The transverse-field Ising model on a ring of 5 with a dangling site on each vertex, at Γ = 1

With Pauli matrices on 10 sites, H = C − Γ Σ Xᵢ and C = Σ J ZᵢZⱼ over 10 bonds:
J = −1 on 1–2, 1–5, 1–6, 2–3, 2–7, 3–4, 3–8, 4–5, 4–9, 5–10
Bound the lowest energy E₀.

Bounds are rounded outwards (lower ones down, upper ones up), and the values g(b) are rounded down before they are summed. Errors come from the printed bounds.

C is least, −10, in 2 configurations, such as all up. So −10 − 10×1 = −20 ≤ E₀ ≤ −10. Give each site half of its bonds' energy, of size at most ½Σ|J|. Xᵢ anticommutes with that, so E₀ ≥ −5×√(1² + 0.5²) − 5×√(1² + 1.5²) ≥ −14.605.

No off-diagonal element is positive, so E₀ ≥ min Hψ/ψ over configurations, for any ψ > 0 (Barta). Take ψ = r^(C/2) with r = 0.643. If flipping site i raises C by 2bᵢ, then Hψ/ψ = Σ g(bᵢ) with g(b) = −b/2 − 0.643ᵇ, which is at least −1.766 at b = 3, −1.143 at 1, −1.056 at −1, −2.262 at −3. The worst configuration at each value of C:
C | configurations | down spins of the worst | Hψ/ψ
−10 | 2 | {} | 5g(3) + 5g(1) ≥ −14.545
−8 | 10 | {6} | 4g(3) + 5g(1) + g(−1) ≥ −13.835
−6 | 40 | {6,7} | 3g(3) + 5g(1) + 2g(−1) ≥ −13.125
−4 | 120 | {1} | 2g(3) + 6g(1) + g(−1) + g(−3) ≥ −13.708
−2 | 220 | {2,6} | 2g(3) + 4g(1) + 3g(−1) + g(−3) ≥ −13.534
0 | 252 | {2,6,8} | 2g(3) + 2g(1) + 5g(−1) + g(−3) ≥ −13.36
2 | 200 | {1,3} | 5g(1) + 3g(−1) + 2g(−3) ≥ −13.407
4 | 120 | {2,5,6} | 4g(1) + 3g(−1) + 3g(−3) ≥ −14.526
6 | 50 | {2,4,6,8} | 2g(1) + 5g(−1) + 3g(−3) ≥ −14.352
8 | 10 | {2,4,5,6,8} | 7g(−1) + 3g(−3) ≥ −14.178
So Barta's bound is E₀ ≥ −14.545.

The eigenvector certifies −13.13074 ≤ E₀ ≤ −13.13073. It has mean X ≈ 0.61, and weight ≈ 0.30 on the 2 minima of C. Optimized Barta and Rayleigh bounds, with sizes counted after symmetry, and errors from that upper end relative to the 3.13073 that it gains below −10:
  log ψ ∝ C (1 parameter): −14.541 (45%) and −12.762 (12%)
  a weight per bond (2 parameters): −14.314 (38%) and −12.799 (11%)
  + ZᵢZⱼ at distance 2 (4 parameters): −13.633 (16%) and −13.057 (2.4%)
  + all ZᵢZⱼ (7 parameters): −13.433 (9.7%) and −13.094 (1.2%)
  + any function of each bᵢ (8 parameters): −13.329 (6.3%) and −13.108 (0.73%)
Minimizing ⟨H⟩ subject only to ⟨O†O⟩ ≥ 0 needs no enumeration. It gives −13.438 (9.8%; 23 moments) with O spanned by 1 and single Paulis, −13.438 (9.8%; 37 moments) with bond ZZ too and −13.178 (1.5%; 154 moments, 0.2 s) with all bond strings.

The two simple lower bounds at other fields, each retuned:
Γ | anticommutation ≥ | r | Barta ≥ | E₀ ≤
0.25 | −10.40 | 0.394 | −10.57 | −10.20
3 | −31.98 | 0.8453 | −31.75 | −30.84
10 | −100.63 | 0.9508 | −100.53 | −100.25